Lehmann's bounds on two ¹A₁g levels of HeH₄⁴⁺ (centred square, R = 2 bohr)

Two electrons move in the continuum around fixed nuclei: H(1), H(2), H(3) and H(4) go round a square, at a distance R from He at its centre, where R = 2. In atomic units Ĥ = h₁ + h₂ + 1/r₁₂, with h = −∇²/2 − 2/r_He − 1/r_H(1) − 1/r_H(2) − 1/r_H(3) − 1/r_H(4). Energies omit the nuclear repulsion, 4·2/2 + 4·1/2.828 + 2·1/4 ≈ 5.914. The point group is D4h, with He at (0, 0, 0) and H(1) at (2.00, 0, 0) and the others placed by symmetry. In the sector ¹A₁g (totally symmetric), the levels are E₀ ≤ E₁ ≤ …, with each multiplet counted once. Enclose the lowest few together.

Energy bounds are rounded outwards (lower ones and ρ down, upper ones up), and certified gaps are rounded up. The height above E₀ and its percentage come from the printed bounds.

The states of h below −0.84 are counted by the eigenvalues above 1 of its Birman–Schwinger kernel. Expanding that in 1925 Sturmians, with a bound on the rest, shows that eigenvalue number 29 is at most 0.986, so there are only 28: 5×a₁g + 5×eu + 3×a₂u + 2×b₁g + 2×b₂g + 2×eg + b₂u + b₁u. Gaussian orbitals |i⟩ approximate those, and a₂u + 2×a₁g + eu + b₂g + eg more, marked °, allow for correlation. Bounds on their residuals prove h ≥ Σ eᵢ|i⟩⟨i| − 0.84(1 − P), where P projects on all 36. These are the main ones used below, with their radius about the centre of charge, their mean inverse distance from each kind of centre (which shows where they sit) and their e:

orbital | √⟨r²⟩ | ⟨1/r_He⟩ | ⟨1/r_H(1)⟩ | e
1a₁g | 0.867 | 2.00 | 0.50 | −4.008
1eu | 1.91 | 0.64 | 0.56 | −2.512
2a₁g | 2.16 | 0.78 | 0.54 | −2.317
3a₁g | 2.6 | 0.48 | 0.38 | −1.496
4a₁g | 3.8 | 0.44 | 0.31 | −1.240
5a₁g | 4.7 | 0.29 | 0.25 | −0.907
6a₁g° | 2.6 | 1.88 | 0.43 | −0.672

Without repulsion a configuration has its bare energy, the sum of its e. A state with an electron outside P is only known to lie above −4.008 − 0.84 = −4.848, a ceiling on every bound from these orbitals. Bazley's projection restores part of the repulsion: by Cauchy–Schwarz, 1/r₁₂ is at least the operator that is (Q r₁₂ Q)⁻¹ on a set Q of configurations and 0 elsewhere, so that replacement lowers every level.

Alone in Q, a configuration is lifted by 1/⟨r₁₂⟩, which is less than its true ⟨1/r₁₂⟩, while the others stay at their bare energies. The lowest few are:

sector | configuration | bare | ⟨r₁₂⟩ | bare + 1/⟨r₁₂⟩ | ⟨1/r₁₂⟩
¹A₁g | (1a₁g)² | −4.008 − 4.008 = −8.016 | 1.097 | −7.10 | 1.25
¹A₁g | 1a₁g 2a₁g | −4.008 − 2.317 = −6.325 | 2.125 | −5.85 | 0.697
¹A₁g | 1a₁g 3a₁g | −4.008 − 1.496 = −5.504 | 2.587 | −5.12 | 0.468
¹A₁g | 1a₁g 4a₁g | −4.008 − 1.240 = −5.248 | 3.693 | −4.98 | 0.391
¹A₁g | (1eu)² | −2.512 − 2.512 = −5.024 | 2.408 | −4.61 | 0.608
¹A₁g | 1a₁g 5a₁g | −4.008 − 0.907 = −4.915 | 4.491 | −4.69 | 0.285
¹A₁g | 1a₁g 6a₁g° | −4.008 − 0.672 = −4.680 | 2.190 | −4.22 | 1.05

That projection supplies a ρ ≤ Eₙ. Take the lowest n Ritz functions ψ of K correlated Gaussians, with upper bounds λ and residuals r = (Ĥ − λ)ψ. If their matrix of (Ĥ − x)(Ĥ − ρ) has k negative eigenvalues, then at least k levels lie between x and ρ, so Eₙ₋ₖ > x. That is Lehmann's bound. Even with half its kinetic energy, h is certified to stay above −6.8. So with T the electrons' kinetic energy and any s > 0, Ĥ + c ≥ (T + s)/2 for c = 13.6 + s/2. Dividing the product by Ĥ + c gives a weighted bound, in which (ρ + c)μ takes the place of ‖r‖² when x is near λ, for a certified μ ≥ 2⟨r|(T + s)⁻¹|r⟩. For comparison, "one by one" estimates the gap from applying that to single functions from the top down, each taking as its ρ the better of the result for the level above and Bazley's bound on it.

¹A₁g has 7·8/2 (a₁g⊗a₁g) + 6·7/2 (eu⊗eu) + 4·5/2 (a₂u⊗a₂u) + 2·3/2 (b₁g⊗b₁g) + 3·4/2 (b₂g⊗b₂g) + 3·4/2 (eg⊗eg) + 1·2/2 (b₂u⊗b₂u) + 1·2/2 (b₁u⊗b₁u) = 76 configurations. With Q made from the lowest orbitals:

orbitals | size of Q | E₀ ≥ | E₁ ≥ | E₂ ≥
1 | 1 | −7.105 | −6.325 | −5.504
3 | 2 | −7.097 | −6.325 | −5.504
4 | 4 | −7.060 | −5.785 | −5.504
5 | 5 | −7.057 | −5.784 | −5.504
7 | 7 | −7.057 | −5.784 | −5.504
12 | 13 | −7.048 | −5.782 | −5.248
17 | 23 | −7.039 | −5.760 | −5.112
28 | 47 | −7.035 | −5.759 | −5.103
31 | 64 | −6.998 | −5.717 | −5.100
36 | 76 | −6.989 | −5.714 | −5.100

Take n = 2, ρ = −5.1, s = 5 and c = 16.1. In brackets is each Ritz value's gap to its weighted lower bound, with both rounded outwards:

K | λ₀ | λ₁ | seconds
8 | −6.888 (0.319) | −5.625 (0.981) | 0.4
16 | −6.910 (0.056) | −5.649 (0.334) | 1
32 | −6.9138 (0.0100) | −5.658 (0.063) | 2.8
64 | −6.9144 (0.0013) | −5.6597 (0.0079) | 11
128 | −6.91454 (0.00014) | −5.65993 (0.00071) | 44
256 | −6.914555 (0.000015) | −5.659952 (0.000087) | 180

At K = 256, the certified gaps compare with the estimates from the matrix's diagonal alone:

level | ‖r‖²/(ρ − λ) | unweighted gap | μ(ρ + c)/(ρ − λ) | weighted gap | one by one
E₀ | 0.0774/1.814555 ≈ 0.043 | 0.043 | 2.23×10⁻⁶·11/1.814555 ≈ 1.4×10⁻⁵ | 0.000015 | 1.9×10⁻⁵
E₁ | 0.0900/0.559952 ≈ 0.16 | 0.17 | 4.38×10⁻⁶·11/0.559952 ≈ 8.6×10⁻⁵ | 0.000087 | 8.6×10⁻⁵

level | leading configurations (uncertified) | best enclosure | height above E₀
E₀ | (1a₁g)² 93%, 1a₁g 2a₁g 5% | [−6.914570, −6.914555] | —
E₁ | 1a₁g 2a₁g 87%, 1a₁g 4a₁g 5% | [−5.660039, −5.659952] | [1.254516, 1.254618] (±0.0041%)